The order of the levels of the Hellmann pseudopotential

In the continuum in three dimensions, H = −½∇² + V(r) in atomic units, with V(r) = −1/r + 2e^(−0.5r)/r. A level's label starts with its number of radial nodes plus ℓ + 1. In what order do the lowest levels come, and how short a proof does each step have?

Bounds are rounded outwards (lower ones down, upper ones up), and each staircase's heights away from the curve that it bounds, sometimes with an extra margin. Gaps between levels come from the printed numbers.

At a fixed energy ε, w = √r times the radial function obeys w″ = Qw in the variable ln r, with Q = (ℓ + ½)² + 2r²(V − ε). By Sturm's theorem its zeros count the sector's levels below ε, and raising Q can only remove zeros. So a staircase above Q can prove that one level is below ε, and a staircase below Q that the next is above. The table lists consecutive levels from a validated integration, with the running number of states, not counting spin. It then gives the gap to the next level, between the middles of their intervals and relative to the lower one's binding energy, a separating ε, and the fewest steps found for the two staircases, with at most 60 each and round radii.

level | E between | states | gap | ε | steps
1s | −0.1168 and −0.1167 | 1 | 30% | −0.1 | 8 + 3
2p | −0.08190 and −0.08189 | 4 | 32% | −0.07 | 8 + 7
2s | −0.05562 and −0.05561 | 5 | 9.2% | −0.052 | 26 + 24
3d | −0.05049 and −0.05048 | 10 | 17% | −0.046 | 11 + 15
3p | −0.04197 and −0.04196 | 13 | 25% | −0.037 | 14 + 13
3s | −0.031578 and −0.031577 | 14 | 2.4% | – | none found
4f | −0.030830 and −0.030829 | 21 | 6.2% | −0.0299 | 23 + 41
4d | −0.02893 and −0.02892 | 26 | 13% | −0.027 | 21 + 27
4p | −0.02528 and −0.02527 | 29 | – | – | –

Two of these pairs of staircases are written out below. On a step of height ±k², let a be k times its length in ln r. Then y = w′/w becomes k(y + k tanh a)/(k + y tanh a) for +k², and k(y − k tan a)/(k + y tan a) for −k². A finite first step starts w at y = k, and the last step adds a zero if it's entered with y < −k. A wall is an infinitely high step, which starts w at zero or ends the count. Each row gives the radius where a step ends, its height (proved in interval arithmetic), a, the new y and the zeros so far. The proof itself uses unrounded a and y.

For 3d < −0.046, Q = 6.25 − 2r + 0.092r² + 4r e^(−0.5r), and a staircase above Q must give at least one zero:
r | height | a | y | zeros
3.8 | 6.87 | – | 2.621 | 0
5.2 | 2.26 | 0.4715 | 1.858 | 0
6.4 | −0.11 | 0.06887 | 1.324 | 0
7.6 | −1.73 | 0.2260 | 0.8293 | 0
9 | −2.95 | 0.2904 | 0.2762 | 0
13.5 | −3.89 | 0.7997 | −1.533 | 0
15.5 | −2.62 | 0.2236 | −2.422 | 0
18 | 0.07 | 0.03956 | −3.780 | 0
22 | 6.78 | 0.5225 | −8.336 | 0
32 | 36.46 | 2.262 | 6.916 | 1
∞ | wall | – | – | 1

For 3p > −0.046, Q = 2.25 − 2r + 0.092r² + 4r e^(−0.5r), and a staircase below Q must give at most one zero:
r | height | a | y | zeros
1.95 | 1.64 | – | 1.281 | 0
2.65 | 0.41 | 0.1964 | 1.012 | 0
3.2 | −0.63 | 0.1497 | 0.7485 | 0
3.8 | −1.75 | 0.2273 | 0.3913 | 0
4.4 | −2.82 | 0.2462 | −0.02899 | 0
5 | −3.81 | 0.2495 | −0.5284 | 0
5.8 | −4.98 | 0.3312 | −1.411 | 0
7 | −6.4 | 0.4757 | −3.808 | 0
15 | −8.45 | 2.215 | 0.02132 | 1
17 | −7.02 | 0.3316 | −0.8886 | 1
19 | −5.15 | 0.2524 | −1.639 | 1
21 | −2.54 | 0.1595 | −2.272 | 1
24 | 0.82 | 0.1209 | −3.098 | 1
28.5 | 7.24 | 0.4624 | −3.851 | 1
∞ | 19.97 | – | k ≈ 4.469 | 1

For 3p < −0.037, Q = 2.25 − 2r + 0.074r² + 4r e^(−0.5r), and a staircase above Q must give at least two zeros:
r | height | a | y | zeros
2.4 | 2.9 | – | 1.703 | 0
3.2 | 0.8 | 0.2573 | 1.303 | 0
3.9 | −0.8 | 0.1769 | 0.9071 | 0
4.7 | −2.2 | 0.2768 | 0.4139 | 0
5.5 | −3.7 | 0.3024 | −0.1744 | 0
6.5 | −5.1 | 0.3773 | −1.103 | 0
10.5 | −6.6 | 1.232 | 38.41 | 1
17 | −10.3 | 1.546 | −0.1894 | 1
19.5 | −8.6 | 0.4024 | −1.478 | 1
22 | −5.9 | 0.2930 | −2.708 | 1
25 | −1.4 | 0.1513 | −4.436 | 1
29 | 6.5 | 0.3784 | −9.464 | 1
41 | 44.7 | 2.315 | 7.489 | 2
∞ | wall | – | – | 2

For 3s > −0.037, Q = 0.25 − 2r + 0.074r² + 4r e^(−0.5r), and a staircase below Q must give at most two zeros:
r | height | a | y | zeros
1.5 | 0.2 | – | 0.4472 | 0
2.05 | −0.6 | 0.2420 | 0.2241 | 0
2.5 | −1.5 | 0.2431 | −0.07612 | 0
3.1 | −2.7 | 0.3535 | −0.6942 | 0
3.8 | −4.1 | 0.4123 | −1.858 | 0
4.9 | −6.1 | 0.6279 | −8.046 | 0
9 | −11.4 | 2.053 | −0.2867 | 1
19.5 | −13.3 | 2.820 | 0.9056 | 2
22.5 | −10.7 | 0.4681 | −0.6563 | 2
25.5 | −7.3 | 0.3382 | −1.757 | 2
29 | −2.7 | 0.2113 | −2.737 | 2
34 | 4.4 | 0.3337 | −3.554 | 2
∞ | 17.7 | – | k ≈ 4.207 | 2